Choosing moments to bound the energy of a nine-site piece of the triangular lattice in the attractive Hubbard model

The sites, with one orbital each, lie on a triangular grid:

 1   2       3
   4   5   6   7
     8       9

The 13 nearest-neighbour bonds are 1–2, 4–5–6–7, 1–4, 2–4, 2–5, 3–6, 3–7, 4–8, 5–8, 6–9 and 7–9. The Hamiltonian is H = −t Σ hᵢⱼ + U Σ nᵢ↑nᵢ↓, where hᵢⱼ = Σσ (c†ᵢσ cⱼσ + h.c.) hops along a bond. Here t = 1 and U = −4, so energies are in units of t.

E₀ is the lowest energy of this finite lattice model with five electrons. Which of 10 families of constraints raise a lower bound on it most cheaply?

Bounds are rounded outwards (lower ones down, upper ones up), and in the table of candidates, shares between 1.5% and 2% are rounded down. Unless stated otherwise, gaps and percentages come from the printed numbers.

The one-electron levels are −3.121, −2.490, −0.652, 0, 0.267, 1, 1.445, 1.485 and 2.066, so five free electrons leave an open shell, with one in the orbital at −0.652, at a total of −11.87. With the interaction, the best determinant found gives E₀ ≤ −14.6431, and a Lanczos vector of spin 1/2 over 3024 determinants gives E₀ ≤ −15.6690. Their difference, 1.0259, serves as the correlation energy.

A ground state chosen with total Sᶻ = ½ makes the matrix ⟨A†B⟩ positive semidefinite for A, B in any list of operators, and has ⟨A†(Σnᵢ − 5)⟩ = ⟨A†(Sᶻ − ½)⟩ = 0, so the least ⟨H⟩ under these conditions is a lower bound. The first list has 1, cᵢσ, nᵢ, nᵢ↑nᵢ↓, cᵢ↑cᵢ↓, the spins Sᵢ and their adjoints. Operators that lead to an impossible sector are set to annihilate the state. Averaging over the symmetry (3↔9) leaves 398 unknown moments, and the bound is −19.8744, which up to rounding is the free value plus U for two pairs. No state has the optimal moments found. They make site 4 empty, single and double with probabilities p₀ = 0.690, p₁ = 0.001 and p₂ = 0.309, for which Cauchy–Schwarz limits √(⟨h₁₄⟩² + ⟨h₂₄⟩² + ⟨h₄₅⟩² + ⟨h₄₈⟩²) to √(8p₁)(√p₀ + √p₂) = 0.12, yet they have √(0.819² + 1.061² + 1.005² + 0.737²) = 1.83.

At site 2 the equations of motion are
  [c₂↑, H] = −c₁↑ − c₄↑ − c₅↑ − 4n₂↓c₂↑,
  [n₂↓c₂↑, H] = −4n₂↓c₂↑ − (n₂↓c₁↑ − S⁻₂c₁↓ + c†₁↓c₂↑c₂↓) − (n₂↓c₄↑ − S⁻₂c₄↓ + c†₄↓c₂↑c₂↓) − (n₂↓c₅↑ − S⁻₂c₅↓ + c†₅↓c₂↑c₂↓).
They suggest some of these 10 candidates, each taken together with adjoints, spin-rotated images and i ↔ j:
- Hubbard operators: nᵢ↓cᵢ↑ on the 9 sites
- bond hops: c†ᵢσ cⱼσ′ on the 13 bonds
- spin-dressed electrons: Sᶻᵢcⱼ↑ + S⁻ᵢcⱼ↓ on the 13 bonds
- charge-dressed electrons: nᵢcⱼ↑ on the 13 bonds
- pair-dressed holes: c†ⱼ↓cᵢ↑cᵢ↓ on the 13 bonds
- electron triples: cᵢ↑cᵢ↓cⱼ↑ on the 13 bonds
- spin-dressed Hubbard operators: Sᶻᵢ(nⱼ↓ − ½)cⱼ↑ + S⁻ᵢ(nⱼ↑ − ½)cⱼ↓ on the 13 bonds
- distant pair dressings: c†ₖ↓cᵢ↑cᵢ↓ on the 10 pairs i, k two bonds apart
- two-site density matrices: ρ ⪰ 0 on the 13 bonds
- three-site density matrices: ρ ⪰ 0 on the 18 connected triples

Each round tries every candidate left. The table gives the share of the remaining gap that it closes, and in brackets the moments that it adds. Of those that close at least 2% and a third of the round's largest share, the best per added moment is kept. A row ends when its family is kept, and too large means over 3500 moments. We stop after five rounds. Figures for sets whose bounds aren't printed use unrounded values.

candidate | round 1 | round 2 | round 3 | round 4 | round 5
Hubbard operators | 81% (172) | 68% (106)
bond hops | 82% (1096) | 59% (1052) | 22% (1052) | 21% (934) | 8% (934)
spin-dressed electrons | 60% (798) | 17% (732) | 22% (980) | 39% (1553) | 39% (1509)
charge-dressed electrons | 0% (738) | 10% (672) | 36% (896) | 55% (1390) | 40% (1346)
pair-dressed holes | 0% (686) | 24% (642) | 44% (914)
electron triples | 0% (620) | 0% (576) | 0% (576) | 37% (296)
spin-dressed Hubbard operators | 12% (878) | 23% (812) | 13% (980) | 14% (1694) | 9% (1694)
distant pair dressings | 0% (461) | 1.5% (461) | 22% (637) | 25% (1221) | 20% (1077)
two-site density matrices | 64% (66)
three-site density matrices | 84% (2620) | 54% (2554) | 57% (2502) | too large | too large

round | added | moments | largest block | seconds for the kept set | E₀ ≥ | gap/correlation energy
1 | two-site density matrices | 464 | 23 | 0.3 | −17.1706 | 146%
2 | Hubbard operators | 570 | 23 | 0.3 | −16.1495 | 47%
3 | pair-dressed holes | 1484 | 38 | 1.6 | −15.9392 | 26%
4 | electron triples | 1780 | 38 | 2.8 | −15.8384 | 17%
5 | charge-dressed electrons | 3126 | 60 | 9.3 | −15.7700 | 9.8%

The pair-dressed holes work together with the two-site density matrices: they raise the bound by under 0.001 in round 1, but by 0.360 in round 2. Once the two-site density matrices are in, the gain from three-site density matrices falls from 3.518 to 0.815. Leaving one family out of the final set multiplies its gap by 1.14 (two-site density matrices), 9.0 (Hubbard operators), 3.0 (pair-dressed holes), 1.20 (electron triples) and 1.68 (charge-dressed electrons).

Here are some uncertified moments of the optima found, beside the symmetry-averaged trial state's.

moment | round 1 | round 2 | round 5 | trial state
⟨n₁⟩ | 0.554 | 0.552 | 0.595 | 0.609
⟨n₂⟩ | 0.534 | 0.531 | 0.548 | 0.575
⟨n₃⟩ | 0.337 | 0.430 | 0.342 | 0.307
⟨n₄⟩ | 0.645 | 0.630 | 0.622 | 0.620
⟨n₅⟩ | 0.801 | 0.718 | 0.746 | 0.737
⟨n₁↑n₁↓⟩ | 0.147 | 0.171 | 0.156 | 0.143
⟨n₂↑n₂↓⟩ | 0.154 | 0.144 | 0.135 | 0.139
⟨n₃↑n₃↓⟩ | 0.087 | 0.133 | 0.084 | 0.068
⟨n₄↑n₄↓⟩ | 0.207 | 0.163 | 0.154 | 0.150
⟨n₅↑n₅↓⟩ | 0.308 | 0.212 | 0.200 | 0.187
⟨h₁₂⟩ | 0.825 | 0.841 | 0.925 | 0.986
⟨h₁₄⟩ | 0.803 | 0.804 | 0.816 | 0.814
⟨h₂₄⟩ | 0.947 | 0.925 | 0.973 | 0.995
⟨h₂₅⟩ | 0.781 | 0.621 | 0.536 | 0.496
⟨h₃₆⟩ | 0.789 | 0.787 | 0.776 | 0.793

The mean occupations per one-electron orbital, each rounded on its own, are:

level | round 1 | round 2 | round 5 | trial state
−3.121 | 1.915 | 1.873 | 1.884 | 1.879
−2.490 | 1.822 | 1.729 | 1.781 | 1.822
−0.652 | 0.838 | 0.797 | 0.858 | 0.926
0.000 | 0.044 | 0.232 | 0.103 | 0.050
0.267 | 0.275 | 0.221 | 0.142 | 0.092
1.000 | 0.053 | 0.066 | 0.088 | 0.082
1.445 | 0.032 | 0.033 | 0.052 | 0.051
1.485 | 0.012 | 0.031 | 0.045 | 0.046
2.066 | 0.010 | 0.018 | 0.046 | 0.052

With the multipliers checked in interval arithmetic, the families kept give −15.7700 ≤ E₀ ≤ −15.6690. For other values of U, here is the bracket with the first list and Hubbard operators, and the share of it that one more family closes. Families that would need 1800 moments or more in the original model are left out.

U | −8 | −2 | 1 | 2 | 4 | 8 | 16
E₀ ≤ | −21.627 | −13.463 | −11.282 | −10.800 | −10.084 | −9.247 | −8.523
E₀ ≥ | −23.151 | −13.701 | −11.319 | −10.916 | −10.396 | −9.871 | −9.482
bond hops | 25% | 52% | 39% | 39% | 38% | 36% | 34%
spin-dressed electrons | 22% | 49% | 70% | 71% | 73% | 73% | 73%
charge-dressed electrons | 39% | 64% | 70% | 68% | 64% | 60% | 58%
pair-dressed holes | 40% | 60% | 59% | 55% | 47% | 34% | 20%
electron triples | 0% | 0% | 0% | 0% | 0% | 0% | 0%
spin-dressed Hubbard operators | 10% | 21% | 39% | 42% | 46% | 52% | 58%
distant pair dressings | 13% | 31% | 29% | 28% | 24% | 17% | 8%
two-site density matrices | 41% | 48% | 40% | 42% | 41% | 33% | 24%